Three different atoms in a one-dimensional trap

Atoms A, B and C of masses 6, 1 and 2 move on a continuous line, each in a harmonic trap with ħ = ω = 1. Pairs repel by gδ(x − x′), with g(AB) = 0, g(AC) = 10 and g(BC) = 1. E is the third level of even parity of the internal motion, without the centre of mass's ½.

Bounds are rounded outwards (lower ones down, upper ones up). Gaps come from the printed numbers.

In mass-scaled coordinates this is a plane oscillator, where a pair of reduced mass μ makes a δ line of strength γ = g√μ: 10√(3/2) = 12.247 for AC and 1√(2/3) = 0.81650 for BC. Each ordering fills a wedge of angle φ, with cos²φ = (6/7) × (3/2)/6² = 1/28 (79.11°) for BAC, cos²φ = (6/7) × (2/3)/1² = 4/7 (40.89°) for ABC and cos²φ = (3/2) × (2/3)/2² = 1/4 (60.00°) for ACB. Free levels are 1, 3, 3, 3, 5, 5, 5, 5, …, and hard cores on all three pairs give 3 + 180°/79.11° in BAC, so 3 ≤ E ≤ 5.276.

In the free states with (2, 0), (1, 1) and (0, 2) quanta along and across AB, √π V = 12.247 × [[0.4662, −0.1172, 0.0517], [−0.1172, 0.1033, 0.2484], [0.0517, 0.2484, 0.9305]] + 0.81650 × [[41/98, −0.2499, 18/49], [−0.2499, 36/49, −0.1000], [18/49, −0.1000, 17/49]] ≈ [[6.051, −1.639, 0.933], [−1.639, 1.865, 2.961], [0.933, 2.961, 11.679]], with eigenvalues 0.442, 6.615 and 12.537, so first order estimates 3 + 6.615/√π = 6.732, beyond even the hard-core value.

Weinstein weakens each line by letting it act on only n Hermite modes. With G their free resolvent, each negative eigenvalue of 1/γ + G(ε) is a level lifted above ε. Take ε = 3.17 and the mode exp(−x²/2), which leaves 2.67 for the motion across. On one line G = Γ(−1.085)/2Γ(−0.585) = −1.5690. Between lines √π G = Σⱼ C(2j, j) 4⁻ʲ cos²ʲφ/(2j + 1 − ε):
AC and BC: −1/2.17 − (1/8)/0.17 + (3/128)/1.83 + (5/1024)/3.83 + 0.00107/5.83 + …, so the whole series gives G = −0.6668.
On AC and BC, 1/γ + G = [[0.0816 − 1.5690, −0.6668], [−0.6668, 1.2247 − 1.5690]], with eigenvalues −1.79 and −0.038. Of four free levels under 3.17, two can stay, so E ≥ 3.17. At 3.22, [[−1.100, −0.566], [−0.566, 0.043]] lifts one of four, too few.

Rayleigh–Ritz with polynomials in each wedge's polar coordinates gives upper bounds. Gaps are relative to the shift from 3, about 0.899.
n | trial functions | lower | upper | gap | time
1 | hard cores | 3.17 | 5.28 | 235% | 50 ms
2 | 19 | 3.89 | 4.01 | 13% | 50 ms
4 | 61 | 3.89861 | 3.89875 | 0.016% | 50 ms
8 | 127 | 3.898660 | 3.898677 | 0.0019% | 70 ms
16 | 271 | 3.8986714 | 3.8986760 | 0.00051% | 0.13 s
32 | 433 | 3.8986744 | 3.8986760 | 0.00018% | 0.32 s
So 3.8986744 ≤ E ≤ 3.8986760. Eight modes give 3.213 without AC (whose trial ⟨V⟩ is 0.098) and 3.866 without BC (whose trial ⟨V⟩ is 0.002).

The same methods enclose the other low levels of this symmetry.
level | free | bounds (lower at n = 8) | all cores hard
lowest | 1 | [2.14866, 2.14931] | 1 + 180°/79.11° ≈ 3.275 in BAC
second | 3 | [3.238761, 3.238788] | 1 + 180°/60.00° ≈ 4.000 in ACB
fourth | 3 | [4.0967, 4.0983] | 1 + 180°/40.89° ≈ 5.402 in ABC
fifth | 5 | [5.135971, 5.135976] | 1 + 360°/79.11° ≈ 5.551 in BAC
sixth | 5 | [5.227712, 5.227774] | 3 + 180°/60.00° ≈ 6.000 in ACB

Scaling all couplings:
g(AC), g(BC) | lower at n = 16 | upper
1, 0.1 | 3.3270408 | 3.3270492
5, 0.5 | 3.798458 | 3.798483
20, 2 | 3.9490158 | 3.9490167
100, 10 | 3.9897351 | 3.9897352